Delsarte–Yudin and Cohn–Woo three-point bounds for 28 particles on the sphere S¹⁰ with the Coulomb repulsion 1/r

N = 28 classical particles lie on the unit sphere in ℝ¹¹, and r is the chord between two. The energy E sums 1/r over all 378 pairs, and E₀ is its minimum.

Bounds are rounded outwards (lower ones down, upper ones up). The percentages that pairs and triples leave or close come from the printed bounds, and shares of the slack are rounded so that they add up.

With t = x·y = 1 − r²/2, a pair has f(t) = 1/(2 − 2t)^(1/2). The zonal polynomials of S¹⁰ are P₁ = t, P₂ = (11t² − 1)/10, P₃ = (13t³ − 3t)/10, P₄ = (65t⁴ − 26t² + 1)/40, … By the addition theorem, each structure factor S_k = 1 + (1/14) Σ_pairs P_k(t) is a sum of squares. For h = Σ c_k P_k,
E = 392 c₀ − 14 h(1) + Σ_pairs (f − h) + 14 Σ_(k≥1) c_k S_k,
so E₀ ≥ 392 c₀ − 14 h(1) if h ≤ f and c₁, c₂, … ≥ 0.

Where should h touch f? The uniform moments are ⟨t^j⟩ = 0, 1/11, 0, 3/143, … If S₁ to S_m vanished, a particle's 27 partners would have Σ t^j = 28⟨t^j⟩ − 1 = −1, 17/11, −1, −59/143, … up to j = m. Rule m, the Gauss or Radau quadrature for these sums, puts w partners at each root t of a polynomial. As f's derivatives are nonnegative, its Hermite interpolant there is an h ≤ f. Each has c_k ≥ 0, and proves E₀ ≥ 14 Σ w f. The last column is the rule's own 1 + Σ w P_(m+1)(t), which no real configuration can make negative. All entries are calculated from the unrounded t and w.
m | polynomial | t (w) | f(t) | lower bound | S_(m+1)
1 | 27t + 1 | −1/27 (27) | 0.6944 | 262.46 | −1.7
2 | (t + 1)(143t − 3) | −1 (1.53), 0.021 (25.47) | 0.5000, 0.7146 | 265.524 | −0.69
3 | 88t² + 55t − 3 | −0.675 (3.25), 0.050 (23.75) | 0.5463, 0.7257 | 266.124 | 1.8
At m = 4, the rule has a root outside (−1, 1). Rule 3 has S₅ = 1.2, S₆ = 0.73, S₇ = 1.0, S₈ = 1.0, S₉ = 1.0, and nothing negative up to k = 16, so by duality those degrees add nothing.

For an explicit h of degree 3, round the nodes to −0.7, −0.7, 0.05, 0.05 (doubled where h is tangent). Calculated unrounded and shown to 5 decimals, f's divided differences are
order 0: 0.54233, 0.54233, 0.72548, 0.72548
order 1: 0.15951, 0.2442, 0.38183
order 2: 0.11292, 0.18351
order 3: 0.09411
h = 0.54233 + 0.15951(t + 0.7) + 0.11292(t + 0.7)² + 0.09411(t + 0.7)²(t − 0.05)
= 0.70701 + 0.35713t + 0.23997t² + 0.09411t³
= 0.72882 + 0.37884 P₁ + 0.21816 P₂ + 0.07239 P₃.
Here f − h = (t + 0.7)²(t − 0.05)² f⁽⁴⁾(ξ)/24 ≥ 0, h(1) = 1.3982 and E₀ ≥ 266.12.

Could real particles follow rule 3? Call its shells A, B. The polynomials ℓ_a = Σ ℓ_ak P_k that are 1 on shell a and 0 on the others are 0.0695 − 1.3775 P₁, 0.9305 + 1.3775 P₁. Sums of their products would be uniform averages, so a pair in shell c, at t, would carry 28 Σ ℓ_ak ℓ_bk P_k(t)/n_k − ℓ_a(1)δ_bc − ℓ_b(1)δ_ac triangles with the other sides a and b, where n_k = 1, 11 counts harmonics. The table uses the unrounded t and ℓ.
ab on c | Gram determinant | count
AA on A | −0.985 | −0.511
AB on A | 0.131 | 2.766
BB on A | 0.535 | 20.979
AA on B | 0.131 | 0.379
AB on B | 0.535 | 2.876
BB on B | 0.993 | 19.87
The count is negative for AA on A. About one particle, each of its B partners would see others at azimuthal cosines −0.68 (×2.876), 0.048 (×19.87), so (from the unrounded values) their structure factors on S⁹ would start 0, 0, 0.13, 1.73, 1.18, 0.69.

For three distinct particles x, y, z let u = x·y, v = x·z, p = y·z − uv and q = (1 − u²)(1 − v²). The zonal polynomials of the azimuths about x become Q₀ = 1, Q₁ = p, Q₂ = (10p² − q)/9, Q₃ = (4p³ − pq)/3, Q₄ = (56p⁴ − 24p²q + q²)/33, Q₅ = (224p⁵ − 140p³q + 15pq²)/99, … Averaged over triples, M_k[i, j] = 26⟨u^i v^j Q_k⟩ + ⟨u^(i+j) (1 − u²)^k⟩ is positive semidefinite, by the same addition theorem, and the Gram determinant requires q ≥ p². A semidefinite program adds this up to total degree D, and interval arithmetic verifies its bound.
D | moments | nearest shells t (w) with w > 0.06, uncertified | lower bound | seconds
6 | 22 | −1 (0.3), −0.63 (3), 0.02 (15.3), 0.1 (8.5) | 266.177 | 0.1
8 | 40 | −0.78 (2), −0.16 (5.7), 0.08 (19), 0.44 (0.2) | 266.3278 | 0.7
10 | 66 | −1 (0.2), −0.75 (1.7), −0.37 (0.7), −0.02 (18), 0.18 (6.3) | 266.3550 | 1.1
12 | 101 | …, −0.92 (0.3), −0.71 (1.9), −0.12 (2.1), 0.01 (19.1), 0.24 (3.4) | 266.3700 | 2.6
14 | 146 | …, −0.72 (2.2), −0.37 (0.1), −5×10⁻⁵ (21.2), 0.23 (1.6), 0.25 (1.8) | 266.3716 | 2.7
16 | 203 | −1 (0.2), −0.72 (2.1), −0.09 (0.4), 0.002 (20.9), 0.25 (3.2) | 266.3720 | 23

The best of 1000 numerical descents has, numerically, 2 kinds of site (20 + 8). Its pairs lie at t = −0.809 (×20), −0.799 (×8), −0.372 (×4), 0 (×310), 0.171 (×8), 0.309 (×20), 0.314 (×8), where f = 0.5257, 0.5272, 0.6037, 0.7071, 0.7766, 0.8507, 0.8538 (at the unrounded t). Its verified energy gives 266.3720 ≤ E₀ ≤ 266.4061. Random positions average 278.64, so the correlation energy (the amount that the upper bound saves) is 12.23. Pairs alone leave 2.3% of the correlation energy. Triples close 18.8% of that at D = 6, 72.2% at D = 8, 81.9% at D = 10, 87.2% at D = 12, 87.8% at D = 14 and 87.9% at D = 16, leaving 0.28%.

At D = 8 the gain over pairs (uncertified) falls to 57% without M₀, 21% without M₁ and 58% without M₂. It stays above 95% without any one of q ≥ p², M₃ and M₄. At D = 16, S₁ to S₅ are 0, 0.0046, 0.028, 2.0, 0.76 in the relaxed optimum (where 0 means under 10⁻⁴) and 0, 0.0038, 0, 2.1, 0.69 in the trial. On the trial, the certificate's slack comes from M₂ (51%), M₃ (26%), penalized triangles (12%), M₄ (8%) and smaller terms (3%). No pair's slack can exceed the gap, so interval bounds on it show that a ground state has every r in [0.34, 0.56] or [0.61, 2].